A Delsarte–Yudin test of the axes through an eigenspace embedding of the folded 9-cube as a ground state of 1/r² on ℝP¹²⁵

N = 256 undirected axes in ℝ¹²⁶ act as classical particles. Two at an angle θ have the distance r = sin θ. The energy E sums 1/r² over all 32640 pairs, and E₀ is its minimum. The candidate is the axes through the vertices of the folded 9-cube, which is distance-regular with intersection array {9, 8, 7, 6; 1, 2, 3, 4}, projected on the eigenspace 1 of its adjacency matrix and normalized.

Bounds are rounded outwards (lower ones down, upper ones up). Unlike other decimals, differences from a bound (also as percentages) use its printed value.

A vertex has 9, 36, 84, 126 others at graph distances 1, 2, 3, 4. The eigenvalue equation for the inner products t_i at distance i reads 9t₁ = 1, 1 + 8t₂ = t₁, 2t₁ + 7t₃ = t₂, 3t₂ + 6t₄ = t₃, so they are 1/9, −1/9, −1/21, 1/21. Their squares sum to 128/63 over all vertices, which confirms the dimension 256/(128/63) = 126. For axes these inner products are squared.

With t = cos²θ, a pair has f(t) = 1/(1 − t). The zonal polynomials of ℝP¹²⁵ are P₁ = (126t − 1)/125, P₂ = (16640t² − 768t + 3)/15875, P₃ = (153296t³ − 17160t² + 390t − 1)/136525, … Decimals are calculated from unrounded values, and then rounded.
t | partners n | f | P₁ | P₂ | P₃
1/441 | 210 | 441/440 | −1/175 | 8.4665×10⁻⁵ | −1.4803×10⁻⁶
1/81 | 45 | 81/80 | 1/225 | −0.00024852 | 1.0898×10⁻⁵
So E/N = ½ Σ n f = 45063/352. The candidate's structure factors S_k = 1 + Σ n P_k are S₁ = 0, S₂ = 1.0066, S₃ = 1.0002, so it's a 1-design. Any configuration's S_k are sums of squares, and for h = Σ c_k P_k,
2E/N = 256c₀ − h(1) + Σ n (f − h) + Σ_(k≥1) c_k S_k.
A bound needs h ≤ f and c₁, c₂, … ≥ 0.

Interpolating f at its own 1/441, 1/441, 1/81, 1/81 gives Newton coefficients 441/440, 194481/193600, 1.0171075, 1.02982135, and h = 1.00812984 + 1.04051835 P₁ + 1.06374118 P₂ + 0.917156086 P₃. It proves E₀/N ≥ 127.0258, and misses the candidate by (c₂S₂ + c₃S₃)/2 ≈ 0.994.

With S₁ = 0 the 255 partners have the mean t = 13/3213, so Jensen's inequality suggests a tangent nearby. At t = 1/247, f = 247/246 and f′ = 61009/60516, so the tangent is h = 1.00798464 + 1.00014544 P₁. The slack f − h = (61009/60516)(t − 1/247)²/(1 − t) is nonnegative on [0, 1). Hence E₀/N ≥ (256c₀ − h(1))/2 ≈ (256 × 1.00798464 − 247/123)/2, and
128.01796 ≤ E₀/N ≤ 128.01989.

These bounds differ by 0.00193, which is 0.37% of the 0.517 saved over random positions. Of the slack, 17.5% comes from t = 1/441 and 82.5% from t = 1/81.